Anticommuting sets for a compass model on an infinite decorated chain of three sites per cell

Each site has a spin ½ with Pauli matrices X, Y, Z, and a string is a product of these. H is the sum of h over all shifts of the site numbers by multiples of 3. Enclose the ground-state energy per cell, e₀, for
  (a) h = −Y₁Y₃ − 2X₁X₄ − 2Z₁Z₅ − 2X₂X₃ − X₂X₆ − 2Z₃Z₆
  (b) h = 2Z₁Z₃ + 2X₁X₄ + Y₁Y₅ + 2X₂X₃ + 2X₂X₆ + 2Y₃Y₆
  (c) h = Z₁Z₃ + X₁X₄ − 3Y₁Y₅ + 3X₂X₃ + 3Z₂Z₆ + 3Y₃Y₆

Bounds are rounded outwards (lower ones down, upper ones up). Percentages come from the rounded numbers as printed.

(a) Giving each term its own lowest eigenvalue, e₀ ≥ −10. After averaging the state over shifts, a string and its shifts have the same mean. These terms anticommute:
  Y₁Y₃ with X₁X₄, Z₁Z₅, X₂X₃, Z₃Z₆
  X₁X₄ with Z₁Z₅, Y₄Y₆, Z₄Z₈
  Z₁Z₅ with X₅X₆, X₅X₉
  X₂X₃ with Z₃Z₆
  X₂X₆ with Z₃Z₆, Y₄Y₆, Z₆Z₉
  Z₃Z₆ with Y₄Y₆, X₅X₆
A sum Σ aP of mutually anticommuting strings squares to Σ a², so it is at least −√(Σ a²). Splitting the terms into such groups,
  −2X₂X₃ − Y₁Y₃ − 2Z₃Z₆ ≥ −√(4 + 1 + 4) = −3
  −2X₁X₄ − 2Z₁Z₅ ≥ −√(4 + 4) = −2√2
  −X₂X₆ ≥ −1
and e₀ ≥ −4 − 2√2 ≥ −6.8285.

Putting a = ⟨P⟩ gives Σ⟨P⟩² ≤ 1 on any such set. These inequalities can be added with weights, even where the sets overlap. The weighted sets
  4 × {Y₁Y₃, X₁X₄, Z₁Z₅}
  1 × {Z₁Z₅, X₅X₆}
  3 × {Y₁Y₃, X₂X₃, Z₃Z₆}
  2 × {X₂X₆, Z₃Z₆, Y₄Y₆}
add up to 9⟨Y₁Y₃⟩² + 4⟨X₁X₄⟩² + 5⟨Z₁Z₅⟩² + 4⟨X₂X₃⟩² + 2⟨X₂X₆⟩² + 5⟨Z₃Z₆⟩² ≤ 10. By Cauchy–Schwarz, with each squared coupling divided by its coefficient in that sum,
  ⟨h⟩² ≤ 10·(1/9 + 4/4 + 4/5 + 4/4 + 1/2 + 4/5) = 379/9,
so e₀ ≥ −6.4894.

For an upper bound, take the state (unnormalized, with Z = 1 on ↑), repeated every three sites:
  |↑↑↑⟩ + 3|↑↑↓⟩ + |↑↓↑⟩ + 2|↑↓↓⟩ − |↓↑↑⟩ − 2|↓↑↓⟩ − |↓↓↑⟩ − 3|↓↓↓⟩ on sites 1, 5 and 6, with ⟨X₁⟩ = −14/15, ⟨Y₁⟩ = ⟨Y₆⟩ = 0, ⟨X₅⟩ = 14/15, ⟨X₆⟩ = ⟨X₅X₆⟩ = 2/3, ⟨Z₆⟩ = −11/15, ⟨Z₁Z₅⟩ = 1/3
A term's mean is the product of its parts' means in the blocks. This gives ⟨h⟩ = −2·(−14/15)·(−14/15) − 2·(1/3) − 2·(2/3) − (14/15)·(2/3) − 2·(−11/15)·(−11/15) = −5.44.

Hence −6.4894 ≤ e₀ ≤ −5.44, a gap of 19% of the trial energy's depth below the spectrum's mean (at 0). A ring of 12 sites gives −5.784 (uncertified).

(b) Term by term, e₀ ≥ −11. These terms anticommute:
  Z₁Z₃ with X₁X₄, Y₁Y₅, X₂X₃, Y₃Y₆
  X₁X₄ with Y₁Y₅, Z₄Z₆, Y₄Y₈
  Y₁Y₅ with X₅X₆, X₅X₉
  X₂X₃ with Y₃Y₆
  X₂X₆ with Y₃Y₆, Z₄Z₆, Y₆Y₉
  Y₃Y₆ with Z₄Z₆, X₅X₆
Grouping the terms,
  2X₁X₄ + Y₁Y₅ ≥ −√(4 + 1) = −√5
  2X₂X₆ + 2Z₄Z₆ + 2Y₃Y₆ ≥ −√(4 + 4 + 4) = −2√3
  2X₂X₃ ≥ −2
and e₀ ≥ −2 − 2√3 − √5 ≥ −7.7002.

The weighted sets
  1 × {Z₁Z₃, X₁X₄, Y₁Y₅}
  1 × {Z₁Z₃, X₂X₃, Y₃Y₆}
  1 × {X₂X₆, Y₃Y₆, Z₄Z₆}
add up to 3⟨Z₁Z₃⟩² + ⟨X₁X₄⟩² + ⟨Y₁Y₅⟩² + ⟨X₂X₃⟩² + ⟨X₂X₆⟩² + 2⟨Y₃Y₆⟩² ≤ 3. By Cauchy–Schwarz,
  ⟨h⟩² ≤ 3·(4/3 + 4 + 1 + 4 + 4 + 4/2) = 49,
so e₀ ≥ −7.

For an upper bound, take these blocks side by side, repeated every six sites:
  3|↑↑↑⟩ + 4|↑↑↓⟩ − 4|↑↓↑⟩ − 3|↑↓↓⟩ − 3|↓↑↑⟩ − 4|↓↑↓⟩ + 4|↓↓↑⟩ + 3|↓↓↓⟩ on sites 2, 4 and 6, with ⟨X₂⟩ = −1, ⟨Y₂⟩ = ⟨Y₄⟩ = ⟨Y₆⟩ = 0, ⟨X₄⟩ = ⟨X₂X₆⟩ = −24/25, ⟨X₆⟩ = 24/25, ⟨Z₄Z₆⟩ = −7/25
  3|↑↑↑⟩ + 4|↑↑↓⟩ + 4|↑↓↑⟩ + 3|↑↓↓⟩ − 3|↓↑↑⟩ − 4|↓↑↓⟩ − 4|↓↓↑⟩ − 3|↓↓↓⟩ on sites 5, 7 and 9, with ⟨X₅⟩ = −1, ⟨Y₅⟩ = ⟨Y₇⟩ = ⟨Y₉⟩ = 0, ⟨X₇⟩ = ⟨X₉⟩ = 24/25, ⟨X₅X₉⟩ = −24/25, ⟨Z₇Z₉⟩ = −7/25
The terms of h and of its shift by 3 give e₀ ≤ [2·(−7/25) + 2·(24/25)·(−24/25) + 2·(−1)·(24/25) + 2·(−24/25) + 2·(−7/25) + 2·(−24/25)·(24/25) + 2·(−1)·(24/25) + 2·(−24/25)]/2 = −6.2432.

Hence −7 ≤ e₀ ≤ −6.2432, a gap of 12% of the trial energy's depth below the spectrum's mean (at 0). A ring of 12 sites gives −6.572.

(c) Term by term, e₀ ≥ −14. These terms anticommute:
  Z₁Z₃ with X₁X₄, Y₁Y₅, X₂X₃, Y₃Y₆
  X₁X₄ with Y₁Y₅, Z₄Z₆, Y₄Y₈
  Y₁Y₅ with X₅X₆, Z₅Z₉
  X₂X₃ with Z₂Z₆, Y₃Y₆
  Z₂Z₆ with Y₃Y₆, X₅X₆, Y₆Y₉
  Y₃Y₆ with Z₄Z₆, X₅X₆
Grouping the terms,
  3X₂X₃ + 3Z₂Z₆ + 3Y₃Y₆ ≥ −√(9 + 9 + 9) = −3√3
  Z₁Z₃ + X₁X₄ − 3Y₁Y₅ ≥ −√(1 + 1 + 9) = −√11
and e₀ ≥ −3√3 − √11 ≥ −8.5128.

The weighted sets
  1 × {Z₁Z₃, X₁X₄, Y₁Y₅}
  2 × {X₂X₃, Z₂Z₆, Y₃Y₆}
  1 × {Y₁Y₅, X₅X₆, Z₅Z₉}
add up to ⟨Z₁Z₃⟩² + ⟨X₁X₄⟩² + 2⟨Y₁Y₅⟩² + 3⟨X₂X₃⟩² + 3⟨Z₂Z₆⟩² + 2⟨Y₃Y₆⟩² ≤ 4. By Cauchy–Schwarz,
  ⟨h⟩² ≤ 4·(1 + 1 + 9/2 + 9/3 + 9/3 + 9/2) = 68,
so e₀ ≥ −2√17 ≥ −8.2463.

For an upper bound, start from the uniform mixture with Y₁Y₅ = 1, Y₃Y₆ = −1, repeated every three sites. With c = cos θ and s = sin θ, U = exp(iθG/2) has U†PU = cP + i·sPG if P anticommutes with G. Apply U, with all its repeats, in turn for
  G = Y₁X₅Z₉, c₁ = 24/25, s₁ = 7/25
  G = Y₁Z₅X₆, c₂ = 24/25, s₂ = −7/25
Only products of the fixed strings have nonzero means in the starting state, so ⟨Z₁Z₃⟩ = ⟨X₁X₄⟩ = 0, ⟨Y₁Y₅⟩ = c₁c₂ = 576/625, ⟨X₂X₃⟩ = c₁s₂ = −168/625, ⟨Z₂Z₆⟩ = −s₁c₂ = −168/625, ⟨Y₃Y₆⟩ = −c₁²c₂² = −331776/390625. This gives ⟨h⟩ = −3·(576/625) + 3·(−168/625) + 3·(−168/625) + 3·(−331776/390625) ≤ −6.9256.

Hence −8.2463 ≤ e₀ ≤ −6.9256, a gap of 19% of the trial energy's depth below the spectrum's mean (at 0). A ring of 12 sites gives −7.209.